Building Bazley's bound for ¹Ag, ³B₂u and ³B₃u in He₄⁶⁺ (60° rhombus, R = 2 bohr)

Two electrons move in the continuum around fixed nuclei: He(1), He(2), He(3) and He(4) go round a rhombus of side R, whose angle at He(1) is 60°, where R = 2. In atomic units Ĥ = h₁ + h₂ + 1/r₁₂, with h = −∇²/2 − 2/r_He(1) − 2/r_He(2) − 2/r_He(3) − 2/r_He(4). Energies omit the nuclear repulsion, 5·4/2 + 4/3.464 ≈ 11.155. The point group is D2h, with He(1) at (1.73, 0, 0), He(2) at (0, 1.00, 0), He(3) at (−1.73, 0, 0) and He(4) at (0, −1.00, 0). In each of the sectors ¹Ag (totally symmetric), ³B₂u (transforming like y) and ³B₃u (transforming like x), the levels are E₀ ≤ E₁ ≤ …, with each multiplet counted once. Which configurations carry the lower bound on E₀?

Bounds are rounded outwards (lower ones down, upper ones up). Gaps and percentages come from the printed numbers.

The states of h below −2.4 are counted by the eigenvalues above 1 of its Birman–Schwinger kernel. Expanding that in 1540 Sturmians, with a bound on the rest, shows that eigenvalue number 13 is at most 0.963, so there are only 12: 4×ag + 2×b₂u + 2×b₃u + b₁u + b₁g + b₂g + b₃g. Gaussian orbitals |i⟩ approximate those, and b₁u + b₂u + 2×ag + b₁g + b₃u + b₂g + b₃g more, marked °, allow for correlation. Bounds on their residuals prove h ≥ Σ eᵢ|i⟩⟨i| − 2.4(1 − P), where P projects on all 20. These are the main ones used below, with their radius about the centre of charge, their mean inverse distance from each kind of centre (which shows where they sit) and their e:

orbital | √⟨r²⟩ | ⟨1/r_He(1)⟩ | ⟨1/r_He(2)⟩ | e
1ag | 1.20 | 0.62 | 1.11 | −5.371
1b₂u | 1.27 | 0.50 | 1.36 | −4.762
1b₃u | 1.75 | 1.13 | 0.55 | −4.647
2ag | 1.78 | 1.12 | 0.69 | −4.345
3ag | 1.8 | 0.49 | 0.78 | −2.910
1b₁g | 2.0 | 0.54 | 0.59 | −2.842
2b₃u | 1.8 | 0.73 | 0.63 | −2.716
4ag | 2.2 | 0.45 | 0.55 | −2.545
2b₂u | 2.4 | 0.46 | 0.58 | −2.480
5ag° | 2.1 | 0.49 | 0.86 | −1.682
6ag° | 2.1 | 0.65 | 0.83 | −1.559
2b₁g° | 2.3 | 0.48 | 0.62 | −1.514

Without repulsion a configuration has its bare energy, the sum of its e. A state with an electron outside P is only known to lie above −5.371 − 2.4 = −7.771, a ceiling on every bound from these orbitals. Bazley's projection restores part of the repulsion: by Cauchy–Schwarz, 1/r₁₂ is at least the operator that is (Q r₁₂ Q)⁻¹ on a set Q of configurations and 0 elsewhere, so that replacement lowers every level. A bound is set either by an eigenvalue of the matrix inside Q or by something left outside. Q starts from the lowest configuration. Each later step adds the lowest one outside if that holds the bound down, and otherwise the one that gains most at that step. The first few give a certificate: with their bare energies D on a diagonal and a rounded matrix M ≥ Q r₁₂ Q, completing squares in D + M⁻¹ − x leaves as many negative ones as there are eigenvalues below x. That is done with the exact M⁻¹ and shown rounded, without terms under 0.0005, and rounding M and x can leave it a little below the table's row for the same configurations. The conclusions use each table's last row, and not these short certificates.

¹Ag has 6·7/2 (ag⊗ag) + 3·4/2 (b₂u⊗b₂u) + 3·4/2 (b₃u⊗b₃u) + 2·3/2 (b₁u⊗b₁u) + 2·3/2 (b₁g⊗b₁g) + 2·3/2 (b₂g⊗b₂g) + 2·3/2 (b₃g⊗b₃g) = 45 configurations. From above, 256 correlated Gaussians give −10.0015, which leaves 0.7405 to recover from bare (1ag)².

added to Q | its bare energy | bound set by | E₀ ≥ | recovered
(1ag)² | −5.371 − 5.371 = −10.742 | Q's matrix | −10.098 | 87.0%
(1b₂u)² | −4.762 − 4.762 = −9.524 | Q's matrix | −10.077 | 89.8%
1ag 3ag | −5.371 − 2.910 = −8.281 | Q's matrix | −10.066 | 91.3%
(1b₃u)² | −4.647 − 4.647 = −9.294 | Q's matrix | −10.058 | 92.4%
1ag 2ag | −5.371 − 4.345 = −9.716 | Q's matrix | −10.054 | 92.9%
1ag 4ag | −5.371 − 2.545 = −7.916 | Q's matrix | −10.050 | 93.5%
1ag 6ag° | −5.371 − 1.559 = −6.930 | Q's matrix | −10.046 | 94.0%
all 45 |  | Q's matrix | −10.025 | 96.8%

For the first three, with x = −10.067:

rows of M | rows of M⁻¹, to four decimals | diagonal of D + M⁻¹ − x
1.552  −0.406  0.284 | 0.7002  0.1616  −0.0741 | 0.0252
−0.406  1.593  −0.363 | 0.1616  0.6937  0.1089 | 1.2367
0.284  −0.363  1.891 | −0.0741  0.1089  0.5609 | 2.3469

The quadratic form is about 2.347(v₃ − 0.032v₁ + 0.046v₂)² + 1.232(v₂ + 0.134v₁)² + 0.0007v₁². Outside Q nothing is below 1ag 2ag at −9.716, so E₀ ≥ −10.067, against the table's −10.066.

³B₂u has 6·3 (ag⊗b₂u) + 3·2 (b₃u⊗b₁g) + 2·2 (b₁u⊗b₃g) = 28 configurations. From above, 256 correlated Gaussians give −9.5890, which leaves 0.5440 to recover from bare 1ag 1b₂u.

added to Q | its bare energy | bound set by | E₀ ≥ | recovered
1ag 1b₂u | −5.371 − 4.762 = −10.133 | Q's matrix | −9.632 | 92.1%
1b₂u 3ag | −4.762 − 2.910 = −7.672 | Q's matrix | −9.615 | 95.2%
1b₂u 5ag° | −4.762 − 1.682 = −6.444 | Q's matrix | −9.610 | 96.1%
1ag 2b₂u | −5.371 − 2.480 = −7.851 | Q's matrix | −9.607 | 96.7%
1b₃u 1b₁g | −4.647 − 2.842 = −7.489 | Q's matrix | −9.606 | 96.9%
1b₃u 2b₁g° | −4.647 − 1.514 = −6.161 | Q's matrix | −9.605 | 97.1%
1b₂u 6ag° | −4.762 − 1.559 = −6.321 | Q's matrix | −9.604 | 97.2%
all 28 |  | Q's matrix | −9.601 | 97.8%

For the first three, with x = −9.611:

rows of M | rows of M⁻¹, to four decimals | diagonal of D + M⁻¹ − x
1.997  −0.426  −0.127 | 0.5288  0.1161  0.0523 | 0.0068
−0.426  2.138  −0.437 | 0.1161  0.5125  0.1059 | 2.4515
−0.127  −0.437  2.254 | 0.0523  0.1059  0.4671 | 3.6341

The quadratic form is about 3.634(v₃ + 0.014v₁ + 0.029v₂)² + 2.448(v₂ + 0.047v₁)² + 0.0007v₁². Outside Q nothing is below 1b₂u 2ag at −9.107, so E₀ ≥ −9.611, against the table's −9.610.

³B₃u has 6·3 (ag⊗b₃u) + 3·2 (b₂u⊗b₁g) + 2·2 (b₁u⊗b₂g) = 28 configurations. From above, 256 correlated Gaussians give −9.5331, which leaves 0.4849 to recover from bare 1ag 1b₃u.

added to Q | its bare energy | bound set by | E₀ ≥ | recovered
1ag 1b₃u | −5.371 − 4.647 = −10.018 | Q's matrix | −9.572 | 92.0%
1b₃u 2ag | −4.647 − 4.345 = −8.992 | Q's matrix | −9.561 | 94.2%
2ag 2b₃u | −4.345 − 2.716 = −7.061 | Q's matrix | −9.557 | 95.1%
1b₃u 3ag | −4.647 − 2.910 = −7.557 | Q's matrix | −9.553 | 95.9%
1b₂u 1b₁g | −4.762 − 2.842 = −7.604 | Q's matrix | −9.551 | 96.3%
1ag 2b₃u | −5.371 − 2.716 = −8.087 | Q's matrix | −9.548 | 96.9%
1b₂u 2b₁g° | −4.762 − 1.514 = −6.276 | Q's matrix | −9.548 | 96.9%
all 28 |  | Q's matrix | −9.544 | 97.8%

For the first three, with x = −9.56:

rows of M | rows of M⁻¹, to four decimals | diagonal of D + M⁻¹ − x
2.25  −0.51  −0.16 | 0.4677  0.0871  0.0490 | 0.0097
−0.51  3.06  −0.57 | 0.0871  0.3573  0.0857 | 0.9253
−0.16  −0.57  2.54 | 0.0490  0.0857  0.4160 | 2.9150

The quadratic form is about 2.915(v₃ + 0.017v₁ + 0.029v₂)² + 0.923(v₂ + 0.093v₁)² + 0.0009v₁². Outside Q nothing is below 1ag 2b₃u at −8.087, so E₀ ≥ −9.56, against the table's −9.557.

Taking out of the full Q every configuration with an orbital of one symmetry lowers the bounds by:

orbitals | ¹Ag | ³B₂u | ³B₃u
ag | 0.717 (to bare (1ag)²) | 0.532 (to bare 1ag 1b₂u) | 0.474 (to bare 1ag 1b₃u)
b₂u | 0.022 | 0.532 (to bare 1ag 1b₂u) | 0.004
b₃u | 0.013 | 0.003 | 0.474 (to bare 1ag 1b₃u)
b₁u | 0.006 | 0.002 | 0.001
b₁g | 0.001 | 0.003 | 0.004
b₃g | 0.001 | 0.002 | unused
b₂g | 0.001 | unused | 0.001

The full bounds took 16 s. In the vector that attains each (uncertified), the slack comes from the projected repulsion and from replacing h by e. Those two parts reach from the unrounded bound up to that vector's own true energy, and so need not add up to the gap to the Gaussians' upper bound. That gap is also given relative to the ionization energy (the ion's ground energy, from a separate trial function, less this level's upper bound: −5.370 + 10.001 = 4.631 for ¹Ag, −5.370 + 9.589 = 4.219 for ³B₂u, −5.370 + 9.533 = 4.163 for ³B₃u).

sector | leading weights | true − projected repulsion | ⟨h₁ + h₂⟩ − bare | gap
¹Ag | (1ag)² 0.952, (1b₂u)² 0.025, 1ag 2ag 0.012 | 0.6825 − 0.6543 = 0.0282 | 0.0019 | 0.0235 (0.51%)
³B₂u | 1ag 1b₂u 0.996, 1b₂u 3ag 0.0023, 1ag 2b₂u 0.00035 | 0.5355 − 0.5241 = 0.0114 | 0.0019 | 0.0120 (0.28%)
³B₃u | 1ag 1b₃u 0.988, 1b₃u 2ag 0.0095, 1ag 2b₃u 0.00047 | 0.4712 − 0.4602 = 0.0110 | 0.0017 | 0.0109 (0.26%)